A moment hierarchy for spins 1 on a truncated icosahedron

All 60 sites have spin s = 1. H = Σ J Sᵢ·Sⱼ over 90 bonds:
J = 1 on the path 1–2–…–60, 1–9, 1–16, 2–7, 3–18, 4–20, 5–23, 6–25, 8–27, 10–14, 11–28, 12–46, 13–43, 15–41, 17–40, 19–38, 21–36, 22–34, 24–32, 26–30, 29–47, 31–49, 33–50, 35–52, 37–54, 39–55, 42–56, 44–57, 45–60, 48–60, 51–59, 53–58
It has 4.2×10²⁸ states and 120 site symmetries. Enclose its ground-state energy E₀.

Bounds are rounded outwards (lower ones down, upper ones up), and μ is rounded up. Gaps and percentages come from the printed bounds.

Luttinger–Tisza. The matrix J has det(x − J) = (x + 2)⁴(x − 1)⁹(x − 3)(x² + x − 4)⁴(x² − x − 3)⁵(x² + x − 1)⁵(x² + 3x + 1)³(x⁴ − 3x³ − 2x² + 7x + 1)³. Its lowest eigenvalue is about −2.6180 (3-fold), so J + μ ⪰ 0 for μ = 2.619. Then H + ½Σ μSᵢ² is a sum of squares, and E₀ ≥ −½Σ μ s(s+1) = −½(60×2.619×2) ≥ −157.140. With s² instead, unentangled states have ⟨H⟩ ≥ −78.570.

Or split H into solvable pieces and their symmetry images, and add up the minima. S(A) sums the spins on the sites A:
  0.5 S₁·S(2,9,16) ≥ −0.5×1×(3 + 1) = −2 [60 images]
Pairs in several pieces get their full J: 2×0.5 = 1 on 1–2, 1–16 (and pairs equivalent by symmetry). So E₀ ≥ −60×2 = −120. Luttinger–Tisza's optimum would make 0.5 S₁·S(2,9,16) ≈ −2.62, below its minimum.

Singlets on 1–16, 2–3, 4–20, 5–23, 6–25, 7–8, 9–10, 11–12, 13–43, 14–15, 17–18, 19–38, 21–36, 22–34, 24–32, 26–30, 27–28, 29–47, 31–49, 33–50, 35–52, 37–54, 39–55, 40–41, 42–56, 44–57, 45–46, 48–60, 51–59, 53–58 give E₀ ≤ −30×2 = −60.

Matrix-product states of spin 1 keeping 10, 30, 100 and 300 multiplets (360 s) certify E₀ ≤ −89.537, −94.137, −97.048 and −98.651. From below, minimize ⟨H⟩ over moments that obey ⟨O†O⟩ ≥ 0 for O in a growing span of operators, and two commutator conditions that any ground state meets. Quadratics are Sᵢ·Sⱼ, Sᵢ×Sⱼ and the symmetric traceless tensors SᵢᵃSⱼᵇ (also with i = j). Gaps are relative to the best trial energy, −98.651:
  the identity and the 60 spins, which is Luttinger–Tisza with the best μ (23 moments, <0.1 s): E₀ ≥ −157.083, gap 59%
  + quadratics on the 90 bonds (230 moments, 0.5 s): E₀ ≥ −107.121, gap 8.6%
  + quadratics on 270 pairs within distance 2 (1126 moments, 11 s): E₀ ≥ −105.973, gap 7.4%
  + ⟨[H, Sᵢ·Sⱼ×Sₖ]⟩ = 0 on connected sites (1126 moments, 6 s): no gain at this precision
  + ⟨[O†, [H, O]]⟩ ≥ 0 on bonds (1126 moments, 7 s): E₀ ≥ −105.964, gap 7.4%
  + Sᵢ(Sⱼ·Sₖ) and Sᵢ·Sⱼ×Sₖ on connected sites (4320 moments, 98 s): E₀ ≥ −103.600, gap 5.0%
So −1.7267 ≤ E₀/60 ≤ −1.6441. Entanglement gains at least −78.57 + 98.651 = 20.081, and the enclosure's width, 4.949, is 25% of that.

The quadratics gain 51.11 in reaching −105.973. That bound falls to −109.828 (8% of the gain lost) without Sᵢ·Sⱼ, falls to −132.926 (53% of the gain lost) without Sᵢ×Sⱼ and barely changes without the tensors.

Uncertified mean ⟨Sᵢ·Sⱼ⟩ in the last relaxation (trial state in brackets), for 870 of the 1770 pairs:
  distance 1: −1.070 (−1.017) on 60 pairs like 1–2, −1.313 (−1.255) on 30 pairs like 1–16
  distance 2: 0.695 (0.647) on 120 pairs like 1–3, 0.292 (0.268) on 60 pairs like 1–7
  distance 3: −0.395 (−0.340) on 60 pairs like 1–4, −0.255 (−0.223) on 120 pairs like 1–6, −0.662 (−0.609) on 60 pairs like 1–14
  distance 4: 0.363 (0.286) on 120 pairs like 1–5
  distance 5: −0.017 (−0.019) on 120 pairs like 1–21
  distance 6: 0.284 (0.176) on 120 pairs like 1–22
The pieces' gap of 22% arises as the trial state's unrounded correlations give 0.5 S₁·S(2,9,16) ≈ −1.64 against −2.

With ⟨H⟩ at most the trial energy, quadratics and commutators certify that in any ground state ⟨Sᵢ·Sⱼ⟩, averaged over the 60 pairs like 1–2, is in [−1.251, −0.835], out of [−2, 1]. Likewise S(S+1) ≤ 188.4, so the total spin is at most 13.